Free energy of the spin-½ XXZ model on the edge-decorated cubic lattice at T = 5

The infinite edge-decorated cubic lattice has sites A, B, C and D in each cell (x,y,z). The bonds are A–C, A–C(0,0,−1), B–C, B–C(−1,0,0), C–D, C–D(0,−1,0) and their translates, where a bare letter means cell 0. Each site has Pauli matrices X, Y, Z, and H is the sum of −XᵢXⱼ − YᵢYⱼ − (1/2) ZᵢZⱼ over bonds. Bound f = −T ln tr e^(−H/T) per site.

Bounds are rounded outwards (lower ones down, upper ones up). Gaps and their scale Δ come from the printed numbers, and Δ is rounded up.

Cover the lattice with copies of a tile of N sites. The product of their Gibbs states gives Nf ≤ −T ln tr e^(−H_tile/T) + ⟨cut bonds⟩ (Gibbs–Bogoliubov). For a lower bound, put bonds related by H's symmetries in one class, and divide each coupling in the tile by the share of its class that the tiles keep. H is then the mean of that tiling's symmetric images, and as f is concave in H, Nf is at least the scaled tile's free energy.

The tile 1 = A, 2 = B, 3 = C, 4 = D has these levels, with Sᶻ = ΣZᵢ/2.
Sᶻ = 0: on ↑↑↓↓, ↑↓↑↓, ↑↓↓↑, ↓↑↑↓, ↓↑↓↑, ↓↓↑↑, [1/2, −2, 0, −2, 0, 0; −2, 1/2, −2, 0, 0, 0; 0, −2, 1/2, 0, 0, −2; −2, 0, 0, 1/2, −2, 0; 0, 0, 0, −2, 1/2, −2; 0, 0, −2, 0, −2, 1/2] gives −7/2, −3/2 (×2), 5/2 (×2), 9/2
Sᶻ = ±1: on ↑↑↑↓, ↑↑↓↑, ↑↓↑↑, ↓↑↑↑, [−1/2, −2, 0, 0; −2, 3/2, −2, −2; 0, −2, −1/2, 0; 0, −2, 0, −1/2] gives (1 − 2√13)/2, −1/2 (×2), (1 + 2√13)/2
Sᶻ = ±2: −3/2
The trace is e^(7/10) + 2e^(0.62111) + 4e^(3/10) + 4e^(1/10) + 2e^(−1/2) + 2e^(−0.82111) + e^(−9/10) ≈ 18.0554, and the cut bonds average zero, so f ≤ −3.6168. Scaling 1–3, 2–3, 3–4 by 2 makes the trace e^(7/5) + 2e^(1.2422) + 4e^(3/5) + 4e^(1/5) + 2e^(−1) + 2e^(−1.642) + e^(−9/5) ≈ 24.444, so f ≥ −3.9955.

These are the bounds from the most compact tiles found, with times that leave out that search.
N | bonds kept | f ≥ | f ≤ | time
4 | 3 of 6 | −3.9955 | −3.6168 | 0.01 s
8 | 7 of 12 | −3.9317 | −3.6410 | 0.02 s
12 | 11 of 18 | −3.9141 | −3.6490 | 2 s

Now order the sites by z, then y, then x, then letter. Give each a shield, a few earlier sites, and let h be its bonds to earlier sites. By strong subadditivity, f is at least the mean over sites of ⟨h⟩ − T[S(site and shield) − S(shield)]. Each term alone is at least −T ln λmax(R), where R is e^(−h/T) traced over the site.
A has the earlier neighbour C(0,0,−1), and R = 2.083. Its shield then grows by D(0,−1,0), C(−1,0,0), D(1,−1,0), C(0,1,−1).
B has the earlier neighbour C(−1,0,0), and R = 2.083. Its shield then grows by A, D(0,−1,0), D(1,−1,0), C(0,1,−1).
C has the earlier neighbours B, A, D(0,−1,0), and R has eigenvalues 2.083 (×4), 2.303 (×2), 2.558 (×2). Its shield then grows by D(1,−1,0), C(0,1,−1).
D has the earlier neighbour C, and R = 2.083. Its shield then grows by C(0,1,−1), D(−1,0,0), C(0,2,−1), C(1,1,−1).
So −(5/4) ln(2.083 × 2.083 × 2.558 × 2.083) gives f ≥ −3.93. The Markov entropy decomposition instead minimizes that mean over density matrices that agree wherever their images under H's symmetries overlap, with shields grown to k sites. Its gap to the best tiling's f ≤ −3.6490 is given relative to Δ = 0.305, the most that the best lower bound lets f lie below −T ln 2.
k | unknown averages | f ≥ | gap/Δ | time
1 | 9 | −3.8530 | 67% | 0.1 s
2 | 13 | −3.7733 | 41% | 0.1 s
3 | 47 | −3.7706 | 40% | 0.3 s
4 | 215 | −3.7701 | 40% | 1 s
5 | 928 | −3.7699 | 40% | 9 s

These are some uncertified averages in the density matrices that attain those bounds, with a dash where none of them holds the sites.
average | k = 1 | k = 2 | k = 5
⟨XX⟩ on A, C | 0.230 | 0.181 | 0.176
⟨ZZ⟩ on A, C | 0.049 | 0.059 | 0.060
⟨XX⟩ on A, D(0,−1,0) | 0.516 | 0.058 | 0.036
⟨XX⟩ on C(0,0,−1), D(0,−1,0) | – | 0.059 | 0.007
⟨XX⟩ on C, C(0,1,−1) | – | 0.221 | 0.005

For comparison, the high-temperature series −T ln 2 − (27/16)T⁻¹ + (3/4)T⁻² + (321/128)T⁻³ is no bound. It is set beside the bounds on f here.
T | k = 4 ≥ | tiles ≤ | series
20 | −13.946 | −13.913 | −13.945
10 | −7.093 | −7.029 | −7.090
5 | −3.771 | −3.649 | −3.753
5/2 | −2.276 | −2.050 | −2.127
5/4 | −1.742 | −1.355 | −0.452